Order of two Bloch levels at Γ in a face-centred orthorhombic lattice with space group F222

A particle in the infinite continuum has H = −∇² + V, with

V = 1.5 C₁ − 0.8 C₂
C₁ = cos x cos y cos z
C₂ = sin x sin y sin z

The coordinates are the phases bᵢ·r of the conventional cell's reciprocal basis, so ∇² = ∂x² + 1.5∂y² + 2∂z², with energies in units of ħ²b₁²/2m. Reciprocal vectors G = (h, j, l) have integer entries that are all even or all odd, and |G|² = h² + 1.5j² + 2l².

At Bloch vector k = (0, 0, 0), sector A is odd under (x, y, z) → (−x, −y, z) and (−x, y, −z). Sector B is even under (−x, −y, z) and (−x, y, −z). Bound their lowest levels, E_A and E_B, and Δ = E_B − E_A.

Bounds are rounded outwards (lower ones down, upper ones up). Percentages, and bounds on Δ for this V, come from the printed numbers.

Term by term V ≥ −(1.5×1 + 0.8×1) = −2.3, and subdividing the cell proves V ≥ v = −1.51.

Sector A has symmetrized waves of kinetic energy 4, 4.5, 4.5, …, of which ten are needed.

function | kinetic energy t | mean square
f₁ = sin 2x | 4 | 1/2
f₂ = cos x sin y sin z | 4.5 | 1/8
f₃ = sin x cos y cos z | 4.5 | 1/8
f₄ = sin 2x cos 2y | 10 | 1/4
f₅ = sin 2x cos 2z | 12 | 1/4
f₆ = cos 3x sin y sin z | 12.5 | 1/8
f₇ = sin 3x cos y cos z | 12.5 | 1/8
f₈ = sin 2y sin 2z | 14 | 1/4
f₉ = cos 2x sin 2y sin 2z | 18 | 1/8
f₁₀ = sin 2x cos 2y cos 2z | 18 | 1/8

C₁f₁ = (1/2) f₃ + (1/2) f₇
C₂f₁ = (1/2) f₂ − (1/2) f₆
Vf₁ = −0.4 f₂ + 0.75 f₃ + 0.4 f₆ + 0.75 f₇
C₁f₃ = (1/8) f₁ + (1/8) f₄ + (1/8) f₅ + (1/8) f₁₀
C₂f₃ = (1/8) f₈ − (1/8) f₉
Vf₃ = 0.1875 f₁ + 0.1875 f₄ + 0.1875 f₅ − 0.1 f₈ + 0.1 f₉ + 0.1875 f₁₀

So f₁ has energy θ = 4, and squared couplings (after normalization) w₂ = 0.4²/4 = 0.04, w₃ = 0.75²/4 = 0.140625, w₆ = 0.4²/4 = 0.04 and w₇ = 0.75²/4 = 0.140625. Orthogonal to f₁ and f₃, H ≥ t + v ≥ 4.5 − 1.51 = 2.99. So E = 2.94 is a lower bound if the Schur complement of H − E on f₁ and f₃ is nonnegative. Each other function lowers that by at most the product of its couplings over t + v − E, which leaves 1/2 × [[a, b], [b, c]], with
a = 1.06 − 0.04/0.05 − 0.180625/8.05 ≥ 0.237
c = 0.39 − (9/512)/5.55 − (9/512)/7.55 − 0.005/9.55 − (289/25600)/13.55 ≥ 0.383
b = 0.1875
As a > 0 and ac ≥ b², E_A ≥ 2.94. From above, f₁ + u f₃ has energy (4 + 0.375 u + 1.125 u²)/(1 + 0.25 u²), and u = −1.1 gives E_A ≤ 3.80.

Sector B starts at t = 0, 4, 4.5, …, of which eleven are needed.

function | t | mean square
g₁ = 1 | 0 | 1
g₂ = cos 2x | 4 | 1/2
g₃ = cos x cos y cos z | 4.5 | 1/8
g₄ = sin x sin y sin z | 4.5 | 1/8
g₅ = cos 2y | 6 | 1/2
g₆ = cos 2z | 8 | 1/2
g₇ = cos 2x cos 2y | 10 | 1/4
g₈ = cos 2x cos 2z | 12 | 1/4
g₉ = cos 2y cos 2z | 14 | 1/4
g₁₀ = cos 2x cos 2y cos 2z | 18 | 1/8
g₁₁ = sin 2x sin 2y sin 2z | 18 | 1/8

C₁g₁ = g₃
C₂g₁ = g₄
Vg₁ = 1.5 g₃ − 0.8 g₄
C₁g₃ = (1/8) g₁ + (1/8) g₂ + (1/8) g₅ + (1/8) g₆ + (1/8) g₇ + (1/8) g₈ + (1/8) g₉ + (1/8) g₁₀
C₂g₃ = (1/8) g₁₁
Vg₃ = 0.1875 g₁ + 0.1875 g₂ + 0.1875 g₅ + 0.1875 g₆ + 0.1875 g₇ + 0.1875 g₈ + 0.1875 g₉ + 0.1875 g₁₀ − 0.1 g₁₁

Here θ = 0, and w₃ = 1.5²/8 = 0.28125 and w₄ = 0.8²/8 = 0.08. Keeping g₁ and g₃, with E = −0.09 below 4 − 1.51:
a = 0.09 − 0.08/3.08 ≥ 0.064
c = 0.57375 − (9/512)/2.58 − (9/512)/4.58 − (9/512)/6.58 − (9/1024)/8.58 − (9/1024)/10.58 − (9/1024)/12.58 − (289/51200)/16.58 ≥ 0.5575
b = 0.1875
As a > 0 and ac ≥ b², E_B ≥ −0.09. From above, g₁ + u g₃ has energy (0.375 u + 0.5625 u²)/(1 + 0.125 u²), and u = −0.33 gives E_B ≤ −0.061.

So far −3.89 ≤ Δ ≤ −3.001, which already puts B lower. Now let P project on a sector's n functions of least kinetic energy, listed above or not. Ritz's upper bound ignores the rest. Schur's lower bound keeps the couplings to them, but lowers V to −1.51 among them. Aronszajn's lowers W = V + 1.51 ≥ 0 to WP(PWP)⁻¹PW, and also bounds the second level, which Temple's inequality needs.

sector | n | Ritz (upper) | Schur | Aronszajn | Temple | (upper − best lower)/splitting | time
A | 1 | 4.00 | 2.83 | 2.93 | no bound | 28% | 5 ms
A | 3 | 3.757 | 3.733 | 3.733 | 3.508 | 0.63% | 5 ms
A | 7 | 3.7391 | 3.7362 | 3.7362 | 3.7006 | 0.076% | 5 ms
A | 16 | 3.736639 | 3.736623 | 3.736623 | 3.736190 | 0.00042% | 5 ms
B | 1 | 0.00 | −0.12 | −0.11 | −0.15 | 2.9% | 4 ms
B | 4 | −0.07912 | −0.08000 | −0.07995 | −0.08109 | 0.022% | 3 ms
B | 10 | −0.07969 | −0.07987 | −0.07987 | −0.08032 | 0.0047% | 4 ms
B | 23 | −0.07985241 | −0.07985254 | −0.07985254 | −0.07985328 | 3.4×10⁻⁶% | 5 ms

Hence −3.81649154 ≤ Δ ≤ −3.81647541, and B is lower. Among all the levels at this k (uncertified), E_A is band 3 and E_B is band 1.

First-order perturbation theory gives Δ = −4. Second order gives 4 − 0.180625/0.5 − 0.180625/8.5 ≈ 3.61750 for A, which is provably too low, by about 3.1% of |Δ|. For B it gives 0 − 0.36125/4.5 ≈ −0.08028, which is provably too low, by about 0.011% of |Δ|.

By Hellmann–Feynman, ⟨C⟩ is a level's slope in that term's amplitude. Every term has mean 0 in f₁ and g₁. The means in the converged states are uncertified, and the last column is proved.

term | mean in state A | in state B | Δ without the term
C₁ | −0.21 | −0.08 | [−3.95, −3.94]
C₂ | 0.11 | 0.04 | [−3.85, −3.84]